Testing a trial state with one node for a quadratic-plus-quartic potential in three dimensions

(a) A particle in three dimensions has H = −∇² + V with V = r⁴/2 + r²/4 (ħ²/2m = 1). E₀ < E₁ < … are its levels among radial states. Here ∇²ψ = ψ″ + 2ψ′/r, with weight r². The state ψ = (r² − 3/2)φ with φ = e^(−r²) has as many nodes as the eigenfunction of E₁, and mean energy C. Prove or refute the claim E₁ ≤ C.
(b) As in (a), with V = r⁴ + r²/4 and ψ = (r² − 6/5)φ.
(c) As in (a), with V = 2r⁴ + r²/4 and ψ = (r² − 5/6)φ.

Bounds are rounded outwards (lower ones down, upper ones up), and C is rounded towards E₁. Gaps and percentages come from the rounded numbers as printed.

(a) The variational principle covers the trial state only if it is orthogonal to the exact lowest state. Here ψ′/φ = 5r − 2r³. Averaging over the normalized φ², ⟨rⁿ⁺²⟩/⟨rⁿ⟩ = (n + 3)/4, so ⟨r²⟩ = 3/4, ⟨r⁴⟩ = 15/16, ⟨r⁶⟩ = 105/64 and ⟨r⁸⟩ = 945/256. Then
  norm = ⟨r⁴ − 3r² + 9/4⟩ = 15/16 − 9/4 + 9/4 = 15/16
  kinetic = ⟨4r⁶ − 20r⁴ + 25r²⟩ = 105/16 − 75/4 + 75/4 = 105/16
  potential = ⟨r⁸/2 − 5r⁶/4 + 3r⁴/8 + 9r²/16⟩ = 945/512 − 525/256 + 45/128 + 27/64 = 291/512
so C = (105/16 + 291/512)/(15/16) = 1217/160 < 7.61.

The harmonic potential V₀ = 9r²/4 has levels eₙ = (3/2)(4n + 3). Since
  V − V₀ + 2 = r⁴/2 − 2r² + 2 = (1/2)(r² − 2)² ≥ 0
min–max gives E₁ ≥ 21/2 − 2 = 17/2. That exceeds C, so the claim is false.

A second Ritz value is always an upper bound. Take φ = e^(−5r²/6) and the orthogonal χ = (r² − 9/10)φ. Matrix elements are taken as (g, Hh) = ∫(g′h′ + Vgh). Averaging over the normalized φ², ⟨rⁿ⁺²⟩/⟨rⁿ⟩ = 3(n + 3)/10, so ⟨r²⟩ = 9/10, ⟨r⁴⟩ = 27/20, ⟨r⁶⟩ = 567/200 and ⟨r⁸⟩ = 15309/2000. Then
  (φ, Hφ) = ⟨r⁴/2 + 109r²/36⟩ = 27/40 + 109/40 = 17/5
  (φ, Hχ) = ⟨r⁶/2 + 116r⁴/45 − 727r²/120⟩ = 567/400 + 87/25 − 2181/400 = −111/200
  (χ, Hχ) = ⟨r⁸/2 + 383r⁶/180 − 7027r⁴/600 + 4981r²/400⟩ = 15309/4000 + 24129/4000 − 63243/4000 + 44829/4000 = 657/125
  ‖χ‖² = ⟨r⁴ − 9r²/5 + 81/100⟩ = 27/20 − 81/50 + 81/100 = 27/50
The Ritz values solve (E − 17/5)(E − 146/15) = 1369/2400, so E₀ ≤ 197/30 − √((19/6)² + 1369/2400) < 3.32 and E₁ ≤ 197/30 + √((19/6)² + 1369/2400) < 9.83.

So 8.50 ≤ E₁ ≤ 9.83, a gap of 21% of the spacing E₁ − E₀ (6.43). Numerically (uncertified) E₁ ≈ 9.727. On the same scale the lower bound misses it by 19%, and the upper by 1.6%.

(b) Here ψ′/φ = 22r/5 − 2r³. Averaging over the normalized φ², ⟨rⁿ⁺²⟩/⟨rⁿ⟩ = (n + 3)/4, so ⟨r²⟩ = 3/4, ⟨r⁴⟩ = 15/16, ⟨r⁶⟩ = 105/64 and ⟨r⁸⟩ = 945/256. Then
  norm = ⟨r⁴ − 12r²/5 + 36/25⟩ = 15/16 − 9/5 + 36/25 = 231/400
  kinetic = ⟨4r⁶ − 88r⁴/5 + 484r²/25⟩ = 105/16 − 33/2 + 363/25 = 1833/400
  potential = ⟨r⁸ − 43r⁶/20 + 21r⁴/25 + 9r²/25⟩ = 945/256 − 903/256 + 63/80 + 27/100 = 3909/3200
so C = (1833/400 + 3909/3200)/(231/400) = 6191/616 < 10.06.

The harmonic potential V₀ = 4r² has levels eₙ = 2(4n + 3). Since
  V − V₀ + 225/64 = r⁴ − 15r²/4 + 225/64 = (r² − 15/8)² ≥ 0
min–max gives E₁ ≥ 14 − 225/64 = 671/64. That exceeds C, so the claim is false.

Take φ = e^(−r²) and the orthogonal χ = (r² − 3/4)φ. Averaging over the normalized φ², ⟨rⁿ⁺²⟩/⟨rⁿ⟩ = (n + 3)/4, so ⟨r²⟩ = 3/4, ⟨r⁴⟩ = 15/16, ⟨r⁶⟩ = 105/64 and ⟨r⁸⟩ = 945/256. Then
  (φ, Hφ) = ⟨r⁴ + 17r²/4⟩ = 15/16 + 51/16 = 33/8
  (φ, Hχ) = ⟨r⁶ + 7r⁴/2 − 115r²/16⟩ = 105/64 + 105/32 − 345/64 = −15/32
  (χ, Hχ) = ⟨r⁸ + 11r⁶/4 − 221r⁴/16 + 793r²/64⟩ = 945/256 + 1155/256 − 3315/256 + 2379/256 = 291/64
  ‖χ‖² = ⟨r⁴ − 3r²/2 + 9/16⟩ = 15/16 − 9/8 + 9/16 = 3/8
The Ritz values solve (E − 33/8)(E − 97/8) = 75/128, so E₀ ≤ 65/8 − √(4² + 75/128) = 65/8 − √4246/16 < 4.06 and E₁ ≤ 65/8 + √(4² + 75/128) = 65/8 + √4246/16 < 12.20.

So 10.48 ≤ E₁ ≤ 12.20, a gap of 21% of the spacing E₁ − E₀ (8.01). Numerically (uncertified) E₁ ≈ 12.031. On the same scale the lower bound misses it by 19%, and the upper by 2.1%.

(c) Here ψ′/φ = 11r/3 − 2r³. Averaging over the normalized φ², ⟨rⁿ⁺²⟩/⟨rⁿ⟩ = (n + 3)/4, so ⟨r²⟩ = 3/4, ⟨r⁴⟩ = 15/16, ⟨r⁶⟩ = 105/64 and ⟨r⁸⟩ = 945/256. Then
  norm = ⟨r⁴ − 5r²/3 + 25/36⟩ = 15/16 − 5/4 + 25/36 = 55/144
  kinetic = ⟨4r⁶ − 44r⁴/3 + 121r²/9⟩ = 105/16 − 55/4 + 121/12 = 139/48
  potential = ⟨2r⁸ − 37r⁶/12 + 35r⁴/36 + 25r²/144⟩ = 945/128 − 1295/256 + 175/192 + 25/192 = 2585/768
so C = (139/48 + 2585/768)/(55/144) = 14427/880 > 16.39.

The harmonic potential V₀ = 25r²/4 has levels eₙ = (5/2)(4n + 3). Since
  V − V₀ + 9/2 = 2r⁴ − 6r² + 9/2 = 2(r² − 3/2)² ≥ 0
min–max gives E₁ ≥ 35/2 − 9/2 = 13.

Take φ = e^(−5r²/4) and the orthogonal χ = (r² − 3/5)φ. Averaging over the normalized φ², ⟨rⁿ⁺²⟩/⟨rⁿ⟩ = (n + 3)/5, so ⟨r²⟩ = 3/5, ⟨r⁴⟩ = 3/5, ⟨r⁶⟩ = 21/25 and ⟨r⁸⟩ = 189/125. Then
  (φ, Hφ) = ⟨2r⁴ + 13r²/2⟩ = 6/5 + 39/10 = 51/10
  (φ, Hχ) = ⟨2r⁶ + 53r⁴/10 − 89r²/10⟩ = 42/25 + 159/50 − 267/50 = −12/25
  (χ, Hχ) = ⟨2r⁸ + 41r⁶/10 − 427r⁴/25 + 617r²/50⟩ = 378/125 + 861/250 − 1281/125 + 1851/250 = 453/125
  ‖χ‖² = ⟨r⁴ − 6r²/5 + 9/25⟩ = 3/5 − 18/25 + 9/25 = 6/25
The Ritz values solve (E − 51/10)(E − 151/10) = 24/25, so E₀ ≤ 101/10 − √(5² + 24/25) = 101/10 − √649/5 < 5.01 and E₁ ≤ 101/10 + √(5² + 24/25) = 101/10 + √649/5 < 15.20. That is less than C, so the claim is true here.

So 13.00 ≤ E₁ ≤ 15.20, a gap of 22% of the spacing E₁ − E₀ (10.0). Numerically (uncertified) E₁ ≈ 14.979. On the same scale the lower bound misses it by 20%, and the upper by 2.2%.